²⁴Ne in the p1/2–s1/2–d5/2 shell model with pairing and quadrupole forces, spin 0

²⁴Ne is modelled as four protons and eight neutrons outside an inert ¹²C core, in the finite basis of the orbits 0p1/2, 1s1/2 and 0d5/2 at ε = 0, 3.1 and 3.9 MeV. They interact only through isovector pairing of time-reversed states, with G = 1 MeV (so that a J = 0 pair in one orbit gains (j + ½)G), and the force −0.4 MeV·(r₁r₂/b²)² P₂(cos θ₁₂) between distinct nucleons, for oscillator orbitals of length b. Bound E, the lowest of the 76 levels with spin I = 0 and either parity.

Bounds are rounded outwards (lower ones down, upper ones up). Gaps come from the printed numbers.

Diagonal elements of the interaction V, in MeV:
p1/2–p1/2, J = 0, 1: −1.00, 0
p1/2–s1/2, J = 0, 1: 0, 0 (T = 0) and 0, 0 (T = 1)
p1/2–d5/2, J = 2, 3: 0, 0 (T = 0) and 0, 0 (T = 1)
s1/2–s1/2, J = 0, 1: −1.00, 0
s1/2–d5/2, J = 2, 3: 0.16, −0.80 (T = 0) and −0.16, 0.80 (T = 1)
d5/2–d5/2, J = 0…5: −4.12, −0.74, −0.11, 0.46, 0.56, −0.40
Between J = 0 pairs in p1/2, s1/2, d5/2, V ≈ [−1.00, −1.00, −1.73; −1.00, −1.00, −3.12; −1.73, −3.12, −4.12].

Average over all determinants of protons (p1/2)² (s1/2)², neutrons (p1/2)² (s1/2)² (d5/2)⁴. Pair counts times means of the unrounded V, isospin 0 then 1, are 3·0 + 3·(−1.000) for p1/2–p1/2, 3·0 + 3·(−1.000) for s1/2–s1/2, 4·(−0.400) + 12·0.400 for s1/2–d5/2 and 6·0.024 for d5/2–d5/2, with a mean of 0 for the other 32 pairs. With Σε = 28, this centroid, taken without regard to spin, is 25.34.

H is the sum over 66 pairs of V + (ε₁ + ε₂)/11, whose lowest eigenvalues, with their (J, T), are at least −6.154 (0⁺, 1), −0.848 (3⁺, 0), −0.724 (1⁺, 0) and −0.269 (2⁺, 1). So E ≥ 66·(−6.154) ≥ −406.17. By Yang's bound one pair state holds at most 12·10/(2·20) = 3 pairs, so filling the multiplets gives E ≥ 9·(−6.154) + 21·(−0.848) + 9·(−0.724) + 27·(−0.269) ≥ −86.98.

Minimizing ⟨H⟩ over two-body density matrices that obey necessary conditions gives a lower bound. Coupled to good angular momentum, the matrix has 30 entries, with ⟨I²⟩ = 0 and ⟨T²⟩ ≥ 6. D, Q and G require ⟨O†O⟩ ≥ 0 for O = aa, a†a† and a†a, and T1 and T2 require ⟨O†O + OO†⟩ ≥ 0 for a†a†a† and a†a†a, in blocks labelled by the rank, parity and isospin of O. Where a row's optimum clearly violates a block not yet imposed, one is named. The last row gives up isospin averaging, to fix exactly Z = 4 valence protons.
conditions | blocks, largest size | E ≥ | gap | violated eigenvalue | time
D | 16, 3 | −245.74 | 2161% | G(1⁺, 0): −9.2 | 20 ms
DQ | 32, 3 | −81.08 | 788% | G(1⁺, 0): −3.0 | 30 ms
DG | 36, 3 | 4.73 | 72% | Q(3⁺, 0): −0.071 | 40 ms
DQG | 52, 3 | 6.07 | 61% | T2(5/2⁺, 1/2): −0.22 | 50 ms
+T1 | 75, 8 | 9.65 | 31% | T2(1/2⁻, 1/2): −0.16 | 80 ms
+T2 | 102, 24 | 12.60 | 6.3% | – | 0.2 s
+sharp Z | 110, 48 | 12.92 | 3.6% | – | 1 s
From above, diagonalization in the better parity sector (628 states, 70 ms) gives 13.35. So 12.92 ≤ E ≤ 13.35 MeV, with the lower bound from the +sharp Z row, whose own certificate isn't printed. Gaps to that upper bound are shares of 11.99 MeV, the trial state's gain below the centroid.

In the trial state, the DQG certificate's squares make up its gap of 7.28 MeV (Q 63%, G 37%). Of its 20 G blocks, these matter most. Listed, from unrounded values, are the lowest eigenvalue at the DQ optimum, the MeV lost if the block is dropped, its squares' value in the trial state, and the main transitions in its leading square (where that is well determined).
block | eigenvalue | loss | value | transitions
(3⁺, 0) | −1.53 | 12 | 0.30 | 47% d5/2→s1/2, 34% s1/2→d5/2, 19% d5/2→d5/2
(1⁺, 0) | −3.00 | 4.3 | 0.07 | –
(5⁺, 0) | −0.74 | 1.1 | 0.11 | 100% d5/2→d5/2
(2⁺, 0) | −1.53 | 0.64 | 0.06 | 56% d5/2→s1/2, 44% s1/2→d5/2
(1⁻, 0) | −2.62 | 0.39 | 0.02 | 95% s1/2→p1/2, 5% p1/2→s1/2
(1⁺, 1) | −0.81 | 0.39 | 0.97 | 68% s1/2→s1/2, 32% d5/2→d5/2
(3⁻, 0) | −1.34 | 0.20 | 0.02 | 95% d5/2→p1/2, 5% p1/2→d5/2
(2⁻, 0) | −1.34 | 0.13 | 0.01 | 95% d5/2→p1/2, 5% p1/2→d5/2

The orbits' occupations (uncertified), and the number of pairs in the fullest J = 0 isotriplet:
optimum | p1/2 | s1/2 | d5/2 | pairs
DQ | 2.47 | 2.00 | 7.53 | 19.44
DQG | 3.64 | 2.38 | 5.98 | 3.30
+T1 | 3.05 | 2.48 | 6.47 | 3.51
+T2 | 3.54 | 2.31 | 6.15 | 3.11
diagonalization | 3.79 | 2.28 | 5.93 | 3.21

The lowest level of each of these spins, with the same H, has these two lower bounds and upper bound:
I | DQG | +T2, proton number fixed exactly | E ≤
0 | 6.07 | 12.92 | 13.35
2 | 6.65 | 14.05 | 17.84
4 | 8.19 | 16.99 | 20.09
6 | 10.99 | 21.92 | 25.90
8 | 15.39 | 29.35 | 29.99
Above the I = 0 level, I = 2 lies at 0.70 to 4.92, I = 4 lies at 3.64 to 7.17 and I = 6 lies at 8.57 to 12.98 MeV, and I = 8 lies above it too.